Weighted clusters for the SU(3) Heisenberg model on a modulated dice lattice, J = (1, 0.2, 0.4)

SU(3) spins, each with three colours, sit on an infinite dice lattice with a periodic pattern of couplings. Its 2D cell has three sites (A, B1, B2), and B1(−1,1) is B1 shifted by (−1,1) cells. Each cell's six bonds form three symmetry classes:
class 1, J₁ = 1: A–B1, A–B2 (making three-site paths)
class 2, J₂ = 0.2: A–B1(−1,1), A–B2(−1,1) (making three-site paths)
class 3, J₃ = 0.4: A–B1(−1,0), A–B2(0,1) (making three-site paths)
H = Σ J Pᵢⱼ counts each bond once. Pᵢⱼ swaps two sites' colours. Bound the ground-state energy per site, e.

Bounds are rounded outwards (lower ones down, upper ones up). Gaps and percentages come from the printed numbers.

Let p₁, p₂, p₃ be the means of ⟨P⟩ over each class. Then e = (2/3)p₁ + (2/15)p₂ + (4/15)p₃. The contents of Young diagrams with at most three rows show 2p₁ + p₃ ≥ −2 on a three-arm star (A, B1, B2, B1(−1,0)), 2p₁ + p₂ ≥ −2 on a three-arm star (A, B1, B2, B1(−1,1)) and 2p₁ + 2p₃ ≥ −2 on a four-arm star (A, B1, B2, B1(−1,0), B2(0,1)). Multiplying by 2/15, 2/15 and 1/15 and summing gives e ≥ −0.6667.

Any state bounds e from above. These repeat a unit along the given cell vectors, perhaps with commuting or disjoint gates on top, so that interval arithmetic can evaluate them on the infinite lattice.
optimized unit | repeated by | e ≤
three unentangled spins | (1,0) (0,1) | 10⁻⁶
one 9-site cluster | (1,1) (1,−2) | −0.5417
two 9-site clusters joined by six 3-site gates | (2,−2) (1,2) | −0.5418

For Anderson's cluster bound, spread one cell's total couplings, 2 for p₁, 0.4 for p₂ and 0.8 for p₃, over the matching terms in a cluster, to make an operator W. Averaged over its symmetry copies, ⟨W⟩ = 3e in the ground state, so e ≥ λ/3 for its lowest eigenvalue λ. The weights can be tuned, and other terms added with weights that cancel over equivalent places, since neither changes that average. These are five of 38 clusters tried with tuned weights, each the best trade-off of bound and simplicity in its size range, except III, picked as a weaker contrast:
I, A with four of its six neighbours and one further site: A, B1, B2, A(1,−1), B1(−1,0), B2(0,1)
II, a class-1 bond with six of its seven neighbours: A, B1, B2, A(1,−1), B2(0,1), A(1,0), B1(−1,1), B1(−1,0)
III, A with four of its six neighbours and three further sites: A, B1, B2, A(1,−1), B1(−1,0), B2(0,1), A(−1,0), A(0,1)
IV, a class-1 bond with six of its seven neighbours and one further site: A, B1, B2, A(1,−1), B2(0,1), A(1,0), B1(−1,1), B1(−1,0), A(0,1)
V, a square with six of its ten neighbours and one further site: A, B1, A(1,−1), B2, B1(1,−1), B2(1,−1), A(2,−2), B1(−1,0), B2(0,1), A(1,0), A(0,−1)

The table has certified lower bounds on e, with the number of free weights in brackets. The gap is from a row's best bound to the best trial state's energy, relative to 0.8974, that state's depth below the infinite-temperature energy 16/45.
cluster | sites | bonds by class | equal weights | tuned weights | added pair terms | added three-site terms | gap | seconds
I | 6 | 2+2+2 | −0.5933 | none free | none free | none free | 5.7% | <0.1
II | 8 | 2+4+3 | −0.6244 | −0.5813 (6) | −0.5796 (12) | −0.5774 (24) | 4.0% | 1
III | 8 | 4+2+2 | −0.6431 | −0.5913 (1) | none free | none free | 5.5% | 0.5
IV | 9 | 3+4+4 | −0.6714 | −0.5788 (8) | −0.5782 (16) | −0.5758 (34) | 3.8% | 3
V | 11 | 4+6+4 | −0.6601 | −0.5742 (4) | −0.5738 (7) | not run | 3.6% | 12
On V, tuned weights close 73% of the gap from −0.6601 and added pair terms 0.34%.

Number the sites of V from 1 to 11. Each row's terms share its weight evenly.
for | terms | equal weight | mean in a ground state of that W | tuned weight
p₁ | 1–2, 1–4 | 1 | −0.786 | 1.9
p₁ | 3–5, 3–6 | 1 | −0.994 | 0.1
p₂ | 2–3, 3–4 | 2/15 | 0.290 | 0.4
p₂ | 5–7, 6–7 | 2/15 | 0.278 | 0
p₂ | 8–11, 9–10 | 2/15 | −0.633 | 0
p₃ | 1–8, 1–9 | 0.4 | −0.075 | 0.64
p₃ | 2–10, 4–11 | 0.4 | −0.403 | 0.16
Equal weights let p₁ be −0.994 on 3–5 but −0.786 on the equivalent 1–2. Tuning gives these two terms the weights 0.050 and 0.95, and both means become −0.919 in a mixture of the tuned W's lowest states. For the Young diagrams [5,3,3], [5,4,2], [6,3,2], [4,4,3], [7,2,2], W's lowest levels are −1.7228, −1.7228, −1.7228, −1.7221, −1.7007, and no other sector goes below the least of them. With these rounded weights, interval Cholesky factorization proves W ≥ −1.7228, so e ≥ −0.5743. The table's −0.5742 comes from a separate certificate, with the weights tuned to seven decimals.

That optimum still tells apart operators that the lattice makes equivalent. Added terms equalize the set below, the best of up to four tried, using one of the three further free weights.
added terms | mean beforehand | weight
P on 2–4 | −0.901 | 0.015
P on 5–6 | −1.000 | −0.015
The seven earlier weights are now 1.883, 0.117, 0.398, 0.002, 0, 0.631, 0.169. With this rounding, W ≥ −1.7215, so e ≥ −0.5739, a gain of 0.0004. The table's −0.5738 comes from a separate certificate, with all seven free weights tuned to seven decimals.

The best lower bound is the table's entry for V with added pair terms, whose certificate isn't printed. So −0.5738 ≤ e ≤ −0.5418, which is 0.5418 to 0.5738 below the unentangled state's 0. Diagonalizing 9 sites with periods (1,1) (1,−2) gives an uncertified −0.5585.
uncertified mean | optimum of cluster V | best trial state | difference × coefficient in e
p₁ | −0.9211 | −0.9861 | −0.0433
p₂ | 0.2065 | 0.3220 | 0.0154
p₃ | 0.0478 | 0.2723 | 0.0599
The last column adds up to 0.0320, which is cluster V's gap.

Retuning cluster IV, without added terms, at other values of J₂ gives these bounds, beside its uncertified means:
J₂ | e ≥ | p₁ | p₂ | p₃
−0.4 | −0.7200 | −0.90 | 0.46 | 0.01
−0.2 | −0.6617 | −0.93 | 0.42 | 0.06
0 | −0.6096 | −0.95 | 0.32 | 0.08
0.4 | −0.5671 | −0.83 | −0.04 | −0.02
0.6 | −0.5964 | −0.57 | −0.42 | −0.19
1 | −0.7278 | −0.49 | −0.51 | −0.24
Used as a trial state at another J₂, the original ground state has energy e + ((2/3)p₂)(J₂ − 0.2), which can't be below that row's bound. Since e ≤ −0.5418, J₂ = 0.4 gives p₂ ≥ (−0.5671 + 0.5418)/(2/15) ≥ −0.190 and J₂ = −0.4 gives p₂ ≤ (−0.7200 + 0.5418)/(−0.4) ≤ 0.446.